A band-filling lower bound for the attractive Hubbard model on the dimerized zigzag ladder at n = 1

Spin-½ electrons move on an infinite one-dimensional lattice with sites A and B in each cell. Each cell's bonds, with the far end's cell offset in brackets, are of three types:
  α (strong): A–B, with t = 1
  β (weak): B–A(1), with t = 0.3
  γ (second neighbours): A–A(1), B–B(1), with t = −0.3
Each site has four bonds.

  H = −Σ_bonds t T_ij + Σ_sites U d_i,

with T_ij = Σ_σ (c†_iσ c_jσ + h.c.), n_i = n_i↑ + n_i↓ and d_i = n_i↑ n_i↓. Here U = −6. There is n = 1 electron per site, and e is the ground-state energy per site. How well does Pauli's principle for the Hubbard operators bound e?

Bounds are rounded outwards (lower ones down, upper ones up). Gaps and percentages come from the printed numbers.

All sites are equivalent, so a ground state averaged over lattice symmetries and spin rotations has ⟨n_iσ⟩ = 1/2. Split c_σ into ξ_σ = c_σ(1 − n_−σ) and η_σ = c_σ n_−σ. Their mean anticommutators are 1/2 and 1/2, with no cross term. On a site Σ_σ η†η = 2d and ξ†η = 0, so for any μ and λ, H − μN is a quadratic form in (ξ, η). Each level ε of the hopping matrix gives it the block [[ε − μ, ε − λ], [ε − λ, ε − μ − 3]]. Since 0 ≤ A†A ≤ {A, A†} for any sum A of these operators, the matching block of occupations lies between 0 and diag(1/2, 1/2). Its least energy f is the sum of the negative eigenvalues of that diagonal matrix times the form's block. They solve E² − τE + D = 0, with τ the product's trace and D its determinant. With both spins,
  e ≥ μ + 2 avg f(ε),
where avg is the mean over the levels.

At wave number k the levels solve ε² − (1.2 cos k)ε − 0.91 − 0.6 cos k + 0.18 cos 2k = 0. Let w sum the products of t over the walks of j steps from A to each site. By j:
    1: 1 on B; −0.3 on A(−1), A(1); 0.3 on B(−1). Σw² = 1.27.
    2: 1.27 on A; −0.6 on B(−1), B(1); 0.3 on A(−1), A(1); −0.18 on B(−2), B; 0.09 on A(−2), A(2). Σw² = 2.5939.
    3: 1.72 on B; −1.062 on A(−1), A(1); 0.789 on B(−1); −0.54 on A; 0.381 on B(1); 0.36 on B(−2); −0.27 on A(−2), A(2); 0.27 on B(2); 0.081 on B(−3); −0.027 on A(−3), A(3). Σw² = 6.629689.
    4: 2.5939 on A; −1.848 on B(−1); −1.74 on B(1); −1.2096 on B; 1.14 on A(−1), A(1); −0.8496 on B(−2); 0.711 on A(−2), A(2); −0.3924 on B(2); −0.216 on B(−3); 0.162 on A(−3), A(3); −0.108 on B(3); −0.0324 on B(−4); 0.0081 on A(−4), A(4). Σw² ≈ 19.232.
The moment M_j = avg ε^j is (−1)^j w at the start, and M_2j = Σw². These and longer walks give M_1 = 0, M_2 = 1.27, M_3 = 0.54, M_4 = 2.5939, M_5 = 2.448, M_6 = 6.629689, M_7 = 8.845578 and M_8 ≈ 19.232. Numbers marked ≈ are rounded from exact fractions, which the later steps use.

A site's |t| add up to 1.9, so x = ε/1.9 lies in [−1, 1], and any polynomial p(x) ≤ f there gives a bound. It suffices that p ≤ 0, p ≤ τ and p² − τp + D ≥ 0, which exact root isolation confirms. The mean of x^j is M_j/1.9^j, shown rounded where it is long.
  μ = −1.2, λ = 0: τ = ε − 0.3, D = −0.15ε − 0.54, p = −0.481x² + 0.95x − 0.919, and −1.2 + 2(−0.919 − 0.481 × 127/361) gives e ≥ −3.3765.
  μ = −1.5, λ = −0.1: τ = ε, D = −0.05ε − 0.565, p = 0.107x⁴ + 0.019x³ − 0.563x² + 0.891x − 0.756, and −1.5 + 2(−0.756 − 0.563 × 127/361 + 0.019 × 0.078729 + 0.107 × 0.19904) gives e ≥ −3.3626.
For the last, with each entry rounded from its exact value:
ε | τ | D | roots | f | p
−1.9 | −1.900 | −0.470 | −2.122, 0.222 | −2.122 | −2.122
−1.425 | −1.425 | −0.494 | −1.713, 0.288 | −1.713 | −1.715
−0.95 | −0.950 | −0.518 | −1.337, 0.387 | −1.337 | −1.338
−0.475 | −0.475 | −0.541 | −1.011, 0.536 | −1.011 | −1.014
0 | 0 | −0.565 | −0.752, 0.752 | −0.752 | −0.756
0.475 | 0.475 | −0.589 | −0.566, 1.041 | −0.566 | −0.568
0.95 | 0.950 | −0.613 | −0.440, 1.390 | −0.440 | −0.442
1.425 | 1.425 | −0.636 | −0.357, 1.782 | −0.357 | −0.363
1.9 | 1.900 | −0.660 | −0.300, 2.200 | −0.300 | −0.302

Upper bounds come from trial states. Uncorrelated sites, filled at random so as to minimize just the on-site terms, have energy −3. A Hartree–Fock state in a doubled cell (densities that differ by up to 1.87 on equivalent sites) gives e ≤ −3.19415. Matrix-product states of bond dimension 16 and 40 give e ≤ −3.32015 and −3.32018. A gap is the distance from a lower bound to −3.32018, relative to the energy −3 + 3.32018 = 0.32018 gained over the uncorrelated sites.

Higher degrees use longer walks:
highest degree allowed | μ | λ | lower bound | gap | seconds
2 | −1.2 | 0 | −3.37644 | 18% | 0.2
4 | −1.5 | −0.1 | −3.36255 | 13% | 0.2
6 | −1.6 | −0.1 | −3.36031 | 13% | 0.3
8 | −1.63 | −0.07 | −3.35779 | 12% | 0.4
12 | −1.03 | −0.07 | −3.35774 | 12% | 0.7
16 | −1.1 | −0.07 | −3.35774 | 12% | 0.7
24 | −1.1 | −0.07 | −3.35774 | 12% | 1

Bounding the two parts of H separately gives −1.02265 for the free band (at degree 24) and −3 for the on-site term, or −4.02265 together, a gap of 219%. The table's last row closes 95% of that. With λ = μ, so that no multiple of ξ†η = 0 is added to H − μ Σ c†c, degree 24 gives −3.56906 in place of −3.35774.

Anderson's bound instead spreads one cell of H − μN over equivalent terms of an operator h on the sites A0 B0 A1 B1 A2 B2, numbered from 1, and takes its lowest level over all particle numbers. Sites are named by position, so B1 is site B of cell 1. The best weights, at μ = −3.115, round to
  h = −0.104(T_12 + T_56)/2 − 0.896 T_34 − 0.3(T_23 + T_45)/2 + 0.282(T_13 + T_46)/2 + 0.318(T_24 + T_35)/2 − 0.078(d_1 + d_6)/2 − 1.04(d_2 + d_5)/2 − 10.882(d_3 + d_4)/2 + 0.047(n_1 + n_6)/2 + 0.551(n_2 + n_5)/2 + 5.632(n_3 + n_4)/2.
With 0, 1, 2, … electrons the lowest levels are about 0.00, 0.003, −0.373, −0.36, −0.396, −0.380, −0.415, −0.379, −0.387, −0.35, −0.34, 0.44, 0.46. The proved minimum gives e ≥ [−0.41461 − 3.115 × 2]/2 ≥ −3.32231. A separate certificate, not shown, has less rounded coefficients, and its own minimum over all particle numbers gives −3.32230.
Below, U varies, and new upper bounds are from mean-field states.
U | separate parts | degree 24 | cluster | upper bound
−1.5 | −1.77265 | −1.47932 | −1.46844 | −1.39762
−3 | −2.52265 | −2.05184 | −2.02451 | −1.88987
−6 | −4.02265 | −3.35774 | −3.32230 | −3.32018
−12 | −7.02265 | −6.20100 | −6.17397 | −6.09801
−24 | −13.02265 | −12.10439 | −12.08887 | −12.04912
The cluster beats the degree-24 bound in every row.

Result: −3.32230 ≤ e ≤ −3.32018, a gap of 0.66%. The lower bound comes from the separate certificate for the cluster. The best mean-field energy found, −3.19415, is too high by 0.12603 to 0.12815.